Temple's bound for H₉⁸⁺ as a piece of the square lattice

Nuclei 1–9, each of charge 1, are fixed in the xy plane at (0,0), (0,1), (0,2), (1,1), (1,2), (1,3), (2,2), (2,3) and (3,3), in units of 1.5. An electron in ℝ³, at distances r₁, …, r₉ from them, has H = −½Δ − 1/r₁ − … − 1/r₉ in atomic units. We enclose its ground energy E from a trial function's mean ⟨H⟩ and variance σ².

Bounds are rounded outwards (lower ones down, upper ones up), and gaps come from the printed numbers. Each basis's ⟨H⟩ and Eckart's numerator are rounded up, and ρ and Eckart's denominator down.

The point group C₂v makes the sites within {1,9}, {2,8}, {3,6} and {4,7} equivalent. The distances, which the sums use unrounded, are
site | to 1,9 | to 2,8 | to 3,6 | to 4,7 | to 5 | others' charge/distance, summed | ⟨H⟩ in its 1s orbital
1 | 6.36 | 1.5, 5.41 | 3, 4.74 | 2.12, 4.24 | 3.35 | 2.56 | −2.95
2 | 1.5, 5.41 | 4.24 | 1.5, 3.35 | 1.5, 3.35 | 2.12 | 3.49 | −3.71
3 | 3, 4.74 | 1.5, 3.35 | 2.12 | 2.12, 3 | 1.5 | 3.45 | −3.74
4 | 2.12, 4.24 | 1.5, 3.35 | 2.12, 3 | 2.12 | 1.5 | 3.61 | −3.88
5 | 3.35 (×2) | 2.12 (×2) | 1.5 (×2) | 1.5 (×2) | – | 4.21 | −4.33

The ground state has no node, so the group leaves it unchanged, and all trial functions below are invariant too. If ρ is at most the next level of that symmetry, then ⟨(H−E)(H−ρ)⟩ ≥ 0, so E ≥ ⟨H⟩ − σ²/(ρ − ⟨H⟩) once ⟨H⟩ < ρ. Birman–Schwinger with N Sturmian shells on each of the 9 sites and a bounded tail certifies these floors under the first three such levels:
N | lowest | second | third | time
2 | −6.96 | −6.80 | −6.75 | 30 ms
4 | −4.94 | −4.22 | −4.09 | 30 ms
6 | −4.72 | −3.80 | −3.72 | 80 ms
8 | −4.69 | −3.73 | −3.62 | 0.3 s
11 | −4.672 | −3.713 | −3.590 | 2.6 s
So take ρ = −3.72.

As a first trial function u, add up
2e^(−1.5rᵢ²) for i = 2,8;
−e^(−0.2rᵢ²) + 3e^(−1.5rᵢ²) for i = 3,6;
−e^(−0.2rᵢ²) + 4e^(−1.5rᵢ²) for i = 4,7;
4e^(−0.2r₅²) + 10e^(−1.5r₅²).
With T = −½Δ and V = T − H, normalized u has ⟨T⟩ = 1.146, ⟨V⟩ = 5.660, ‖Tu‖² = 3.21, 2⟨Tu,Vu⟩ = 15.44 and ⟨V²⟩ = 34.01. So ⟨H⟩ is in [−4.515, −4.514] and σ² = ‖Hu‖² − ⟨H⟩² ≈ 3.21 − 15.44 + 34.01 − 20.38, from unrounded integrals, is at most 1.40, which gives E ≥ −4.515 − 1.40/0.794 ≥ −6.28.

Now give each site Gaussians with exponents 0.04×2.5ʲ, j = 0–31 for s, 1–10 for p, 1–6 for d and 2–4 for f, and keep their combinations of that symmetry; the interval integrals take 37 s. Temple uses the Ritz vector, and Lehmann's bound is Temple's maximized over the basis, which grows in j or in angular momentum, whichever gives the smaller σ². The split is the percentage of σ² within 0.1 of a site, from 0.1 to 1, and beyond 1 (uncertified).
basis | size | ⟨H⟩ | σ² ≤ | split | Temple | Lehmann | its gap/(−E)
s, j≤3 | 20 | −4.592 | 0.817 | 39/52/9 | −5.53 | −5.48 | 19%
s, j≤6 | 35 | −4.650 | 0.429 | 74/22/4 | −5.12 | −5.08 | 9.2%
s, j≤10 | 55 | −4.652 | 0.137 | 49/38/13 | −4.80 | −4.80 | 3.2%
s, j≤15 | 80 | −4.6520 | 0.0774 | 11/67/22 | −4.736 | −4.728 | 1.6%
sp, j≤15 | 170 | −4.6658 | 0.0225 | 38/50/12 | −4.690 | −4.685 | 0.41%
spd, j≤15 | 254 | −4.66728 | 0.00749 | 95/4/1 | −4.6752 | −4.6749 | 0.16%
spd, j≤20 | 279 | −4.66728 | 0.00113 | 66/25/9 | −4.6685 | −4.6684 | 0.024%
spd, j≤25 | 304 | −4.667286 | 0.000497 | 24/56/20 | −4.66782 | −4.66768 | 0.0084%
spdf, j≤25 | 358 | −4.667303 | 0.000188 | 51/32/17 | −4.66751 | −4.66746 | 0.0034%
spdf, j≤31 | 388 | −4.6673038 | 0.000119 | 23/51/26 | −4.667430 | −4.667385 | 0.0017%
In the last row Temple's bound is 0.000119/0.947 ≈ 0.00013 under ⟨H⟩, and beats the Sturmian floor −4.672.

Raising the top exponent from 37253 to 3.6×10⁶ divides σ² by 6.6 and lifts Temple's bound by 0.0067, while the unrounded ⟨H⟩ moves by 7×10⁻⁹. A missing cusp costs variance in proportion to (charge × ψ)² at the site. The best ψ has |ψ| = 0.027 at {1,9}, |ψ| = 0.18 at {2,8}, |ψ| = 0.24 at {3,6}, |ψ| = 0.29 at {4,7} and |ψ| = 0.64 at {5}, which, counting every site, predicts shares of <1%, 9%, 15%, 22% and 54%; within 0.1 of the sites, the row spd, j≤15 has <1%, 8%, 16%, 22% and 54%.

Leaving out some of the 388 functions moves the two unrounded bounds as follows:
left out | ⟨H⟩ rises by | Lehmann falls by
j>10 | 6.5×10⁻⁶ | 0.069
exponents up to 0.1 | 5.6×10⁻⁷ | 2.7×10⁻⁶
p | 0.00076 | 0.011
d | 0.00083 | 0.0064
f | 1.7×10⁻⁵ | 0.00022
those on {1,9} | 7.8×10⁻⁵ | 0.00050
those on {2,8} | 0.0037 | 0.011
those on {3,6} | 0.0060 | 0.0076
those on {4,7} | 0.0089 | 0.010
those on {5} | 0.025 | 0.088

The second level's floor from N = 2, −6.80, is under E itself and can't serve as ρ. With ρ = −4.22 from N = 4, Temple's last gap would be 0.00027 in place of 0.00013. Ignoring symmetry, ρ couldn't exceed the first excited level, about −4.122 (uncertified), which would widen the gap at least 1.7-fold. Lehmann's method with two levels under ρ = −3.59 gives E ≥ −4.667376. Its floor for the second level of this symmetry, with the second Ritz value, puts that level in [−3.70581, −3.70534], which is [0.96149, 0.96204] above E. By Eckart's inequality, at most (⟨H⟩ − E)/(ρ − E) ≤ 7.3×10⁻⁵/0.947 ≤ 7.8×10⁻⁵ of the last Ritz vector's squared norm lies outside the true state. Altogether −4.667376 ≤ E ≤ −4.6673038.